Casimir bounds for a Heisenberg magnet on a graph of eleven sites and 13 bonds

Site i has spin sᵢ and spin vector Sᵢ (ħ = 1). Enclose the lowest eigenvalue E₀ of
  (a) H = 2S₁·S₂ + S₂·S₃ + 2S₂·S₄ + 2S₃·S₅ + S₄·S₅ + S₄·S₆ + 2S₅·S₇ + 2S₆·S₇ + 2S₆·S₈ + S₆·S₉ + 2S₇·S₁₀ + 2S₉·S₁₀ + 2S₁₀·S₁₁, with all spins 1/2
  (b) H = S₁·S₂ + S₂·S₃ + S₂·S₄ + S₃·S₅ + 2S₄·S₅ + S₄·S₆ + 2S₅·S₇ + S₆·S₇ + 2S₆·S₈ + 2S₆·S₉ + 2S₇·S₁₀ + 2S₉·S₁₀ + S₁₀·S₁₁, with spin 1/2 on sites 1, 3, 4, 5, 6, 8 and 11; 5/2 on sites 2, 7, 9 and 10
  (c) H = 2S₁·S₂ + 2S₂·S₃ + 2S₂·S₄ + 2S₃·S₅ + 2S₄·S₅ + S₄·S₆ + S₅·S₇ + S₆·S₇ + S₆·S₈ + 2S₆·S₉ + 2S₇·S₁₀ + 2S₉·S₁₀ + 2S₁₀·S₁₁, with spin 1 on sites 1, 2, 3, 4, 6, 9, 10 and 11; 1/2 on sites 5, 7 and 8

Bounds are rounded outwards (lower ones down, upper ones up). Percentages come from the rounded numbers as printed.

(a) Giving each term its own lowest eigenvalue, E₀ ≥ −33/2. Larger blocks can do better, and the addition of angular momenta solves some of them.

If the spins of two groups of sites add up to p ≥ q, the scalar product of their spin vectors is at least −q(p + 1). Allowing stars (a site with some of its neighbours), write H as the sum of the left sides in
  S₂·(S₁ + S₄) ≥ −(1/2)·2 = −1
  S₂·(S₁ + S₃ + S₄) ≥ −(1/2)·(5/2) = −5/4
  S₅·(S₃ + S₇) ≥ −1
  S₅·(S₃ + S₄ + S₇) ≥ −5/4
  S₆·(S₇ + S₈) ≥ −1
  S₆·(S₄ + S₇ + S₈ + S₉) ≥ −(1/2)·3 = −3/2
  2S₁₀·(S₇ + S₉ + S₁₁) ≥ −2·(1/2)·(5/2) = −5/2
The shared terms add up: 1 + 1 = 2 for S₁·S₂, S₂·S₄, S₃·S₅, S₅·S₇, S₆·S₇, S₆·S₈. So E₀ ≥ −19/2 = −9.5. Allowing bipartite blocks (two groups with every bond between them) gains nothing.

For an upper bound, take the state with
  S₁ + S₄ (spin 1) and S₂ coupled to spin 1/2 up, with scalar product −1 and ⟨S₁ᶻ⟩ = ⟨S₄ᶻ⟩ = 1/3, ⟨S₂ᶻ⟩ = −1/6
  S₁₀ and S₉ + S₁₁ (spin 1) coupled to spin 1/2 up, with scalar product −1 and ⟨S₉ᶻ⟩ = ⟨S₁₁ᶻ⟩ = 1/3, ⟨S₁₀ᶻ⟩ = −1/6
  S₃ + S₇ (spin 1) and S₅ coupled to spin 1/2 up, with scalar product −1 and ⟨S₃ᶻ⟩ = ⟨S₇ᶻ⟩ = 1/3, ⟨S₅ᶻ⟩ = −1/6
  the singlet S₆·S₈ = −3/4
In a group of sites at its largest spin p, Sᵢ acts as sᵢ/p times the group's spin, and an inner bond gives sᵢsⱼ. The moments follow from a rule: if spins p and q are coupled to total spin S with Sᶻ = S, the first has the mean z component [S(S+1) + p(p+1) − q(q+1)]/(2S + 2). A bond between separate factors of the state gives ⟨Sᵢᶻ⟩⟨Sⱼᶻ⟩. This gives ⟨H⟩ = 2·(−1/2) + (−1/6)·(1/3) + 2·(−1/2) + 2·(−1/2) + (1/3)·(−1/6) + 2·(−1/2) + 2·(−3/4) + 2·(1/3)·(−1/6) + 2·(−1/2) + 2·(−1/2) = −139/18 ≤ −7.7222.

Hence −9.5 ≤ E₀ ≤ −7.7222, a gap of 23% of the trial energy's depth below the spectrum's mean (at 0). Numerically (uncertified) E₀ ≈ −8.8018, so the upper bound has 61% of the slack.

(b) Term by term, E₀ ≥ −221/4.

Allowing stars, write H as the sum of the left sides in
  S₂·(S₁ + S₃ + S₄) ≥ −(3/2)·(7/2) = −21/4
  S₅·(S₄ + S₇) ≥ −(1/2)·4 = −2
  S₅·(S₃ + S₄ + S₇) ≥ −(1/2)·(9/2) = −9/4
  S₆·(S₈ + S₉) ≥ −2
  S₆·(S₄ + S₇ + S₈ + S₉) ≥ −(1/2)·7 = −7/2
  S₁₀·(S₇ + S₉) ≥ −(5/2)·6 = −15
  S₁₀·(S₇ + S₉ + S₁₁) ≥ −(5/2)·(13/2) = −65/4
Here 1 + 1 = 2 for S₄·S₅, S₅·S₇, S₆·S₈, S₆·S₉, S₇·S₁₀, S₉·S₁₀. So E₀ ≥ −185/4 = −46.25. Allowing bipartite blocks gains nothing.

For an upper bound, take the state with
  S₁ + S₃ + S₄ (spin 3/2) and S₂ coupled to spin 1 down, with scalar product −21/4 and ⟨S₁ᶻ⟩ = ⟨S₃ᶻ⟩ = ⟨S₄ᶻ⟩ = 1/4, ⟨S₂ᶻ⟩ = −7/4
  S₇ + S₉ + S₁₁ (spin 11/2) and S₅ + S₆ + S₁₀ (spin 7/2) coupled to spin 2 up, with scalar product −91/4 and ⟨S₅ᶻ⟩ = ⟨S₆ᶻ⟩ = −1/3, ⟨S₇ᶻ⟩ = ⟨S₉ᶻ⟩ = 65/33, ⟨S₁₀ᶻ⟩ = −5/3, ⟨S₁₁ᶻ⟩ = 13/33
  S₈ᶻ = 1/2
This gives ⟨H⟩ = −7/4 − 7/4 − 7/4 + (1/4)·(−1/3) + 2·(1/4)·(−1/3) + (1/4)·(−1/3) + 2·(−65/44) − 65/44 + 2·(−1/3)·(1/2) + 2·(−65/44) + 2·(−325/44) + 2·(−325/44) − 65/44 = −5851/132 ≤ −44.3257.

Hence −46.25 ≤ E₀ ≤ −44.3257, a gap of 4.3% of the trial energy's depth below the spectrum's mean (at 0).

(c) Term by term, E₀ ≥ −139/4.

Allowing stars, write H as the sum of the left sides in
  S₆·S₉ ≥ −1·2 = −2
  2S₂·(S₁ + S₃ + S₄) ≥ −2·1·4 = −8
  S₅·(S₃ + S₄) ≥ −(1/2)·3 = −3/2
  S₅·(S₃ + S₄ + S₇) ≥ −(1/2)·(7/2) = −7/4
  S₆·(S₄ + S₇ + S₈ + S₉) ≥ −1·4 = −4
  2S₁₀·(S₇ + S₉ + S₁₁) ≥ −2·1·(7/2) = −7
Here 1 + 1 = 2 for S₆·S₉, S₃·S₅, S₄·S₅. So E₀ ≥ −97/4 = −24.25. Allowing bipartite blocks gains nothing.

For an upper bound, take the state with
  S₁ + S₃ + S₄ (spin 3) and S₂ + S₅ (spin 3/2) coupled to spin 3/2 up, with scalar product −6 and ⟨S₁ᶻ⟩ = ⟨S₃ᶻ⟩ = ⟨S₄ᶻ⟩ = 4/5, ⟨S₂ᶻ⟩ = −3/5, ⟨S₅ᶻ⟩ = −3/10
  S₇ + S₈ + S₉ + S₁₁ (spin 3) and S₆ + S₁₀ (spin 2) coupled to spin 1 up, with scalar product −8 and ⟨S₆ᶻ⟩ = ⟨S₁₀ᶻ⟩ = −1/2, ⟨S₇ᶻ⟩ = ⟨S₈ᶻ⟩ = 1/3, ⟨S₉ᶻ⟩ = ⟨S₁₁ᶻ⟩ = 2/3
This gives ⟨H⟩ = 2·(−4/3) + 2·(−4/3) + 2·(−4/3) + 2·(−2/3) + 2·(−2/3) + (4/5)·(−1/2) + (−3/10)·(1/3) − 2/3 − 2/3 + 2·(−4/3) + 2·(−2/3) + 2·(−4/3) + 2·(−4/3) = −131/6 ≤ −21.8333.

Hence −24.25 ≤ E₀ ≤ −21.8333, a gap of 11% of the trial energy's depth below the spectrum's mean (at 0).